Two strictly correlated electrons in a dome-shaped dot with a dome-shaped core

In the continuous plane, two electrons have a density ρ that is the sum of a part ∝ (1 − r²/4) for r < 2, holding 1.5, and a part ∝ (1 − r²/100)² for r < 10, holding 0.5. Pairs at distance d repel with w = 1/d − 1/√(d² + 4). V is the least mean repulsion of any plan, a joint distribution of the two positions with density ρ.

Bounds on the repulsion are rounded outwards (lower ones down, upper ones up). Gaps come from the printed numbers.

The distance is at most r₁ + r₂, with equality on opposite sides of the centre. Its mean is therefore at most ∫rρ = 1.5·(16/15) + 0.5·(32/7) = 136/35, and as w is falling and convex, V ≥ w(∫rρ) ≥ 0.0285. Convexity also makes it best to match small radii with large ones, since swapping partners brings two distances closer together whenever one pair has both larger radii. With N(r) the mean number within r, the optimal plan has N(r₁) = t and N(r₂) = 2 − t, for t uniform in (0, 1). The two radii meet at r = 1.28.

To bound its energy, cut t into K equal slices. Since w is convex, a pair's mean repulsion in a slice is at least w at its mean distance (Jensen), and at most the chord of w there, drawn across all distances that the positions' ranges allow (w at the least, if they are unbounded). For K = 5, with the chords from unrounded radii:
t | inner radius | outer radius | mean distance | repulsion ≥ | ≤
0 to 0.2 | 0 to 0.520 | 5.13 to 10.0 | 0.344 + 6.61 | 0.0056 | 0.0094
0.2 to 0.4 | 0.520 to 0.749 | 2.68 to 5.13 | 0.640 + 3.94 | 0.0182 | 0.0278
0.4 to 0.6 | 0.749 to 0.938 | 1.67 to 2.68 | 0.8455 + 1.908 | 0.0693 | 0.0781
0.6 to 0.8 | 0.938 to 1.11 | 1.46 to 1.67 | 1.025 + 1.556 | 0.0811 | 0.0829
0.8 to 1 | 1.11 to 1.28 | 1.28 to 1.46 | 1.1943 + 1.3662 | 0.0827 | 0.0842

Averaging over the slices, with the last upper bound standing for V in gap/V:
K | V ≥ | V ≤ | gap/V | time
1 | 0.0285 | 0.2671 | 457% | <0.01 s
2 | 0.0470 | 0.1030 | 107% | <0.01 s
5 | 0.05138 | 0.05648 | 9.8% | <0.01 s
20 | 0.05208 | 0.05252 | 0.84% | 0.02 s
100 | 0.0521785 | 0.0521960 | 0.034% | 0.09 s
500 | 0.05218186 | 0.05218266 | 0.0015% | 0.4 s

The dual certificate is the Kantorovich potential u, with u′(r) = w′(r + f), where f is the partner's radius, and u(∞) = 0. Then u(r₁) + u(r₂) − w(d) is greatest on the plan, where it equals 0.1672, so V = ∫ρu − 0.1672. Uncertified values:
r | N(r) | f | w(r + f) | u(r) | u(f)
0.11 | 0.009 | 8.58 | 0.0029 | 0.1671 | 0.0030
0.26 | 0.051 | 7.29 | 0.0044 | 0.1669 | 0.0047
0.45 | 0.151 | 5.74 | 0.0078 | 0.1664 | 0.0086
0.64 | 0.298 | 3.985 | 0.0178 | 0.1652 | 0.0197
0.8 | 0.451 | 1.94 | 0.0702 | 0.1610 | 0.0764
0.94 | 0.603 | 1.663 | 0.0795 | 0.1511 | 0.0956
1.1 | 0.788 | 1.4674 | 0.0822 | 0.1390 | 0.1104
1.2 | 0.907 | 1.36 | 0.0828 | 0.1312 | 0.1188
1.3 | 1.025 | 1.258 | 0.0830 | 0.1234 | 0.1267
1.6 | 1.343 | 0.988 | 0.0807 | 0.1003 | 0.1476
2.7 | 1.602 | 0.7478 | 0.0392 | 0.0430 | 0.1633
5.7 | 1.846 | 0.454 | 0.0080 | 0.0087 | 0.1664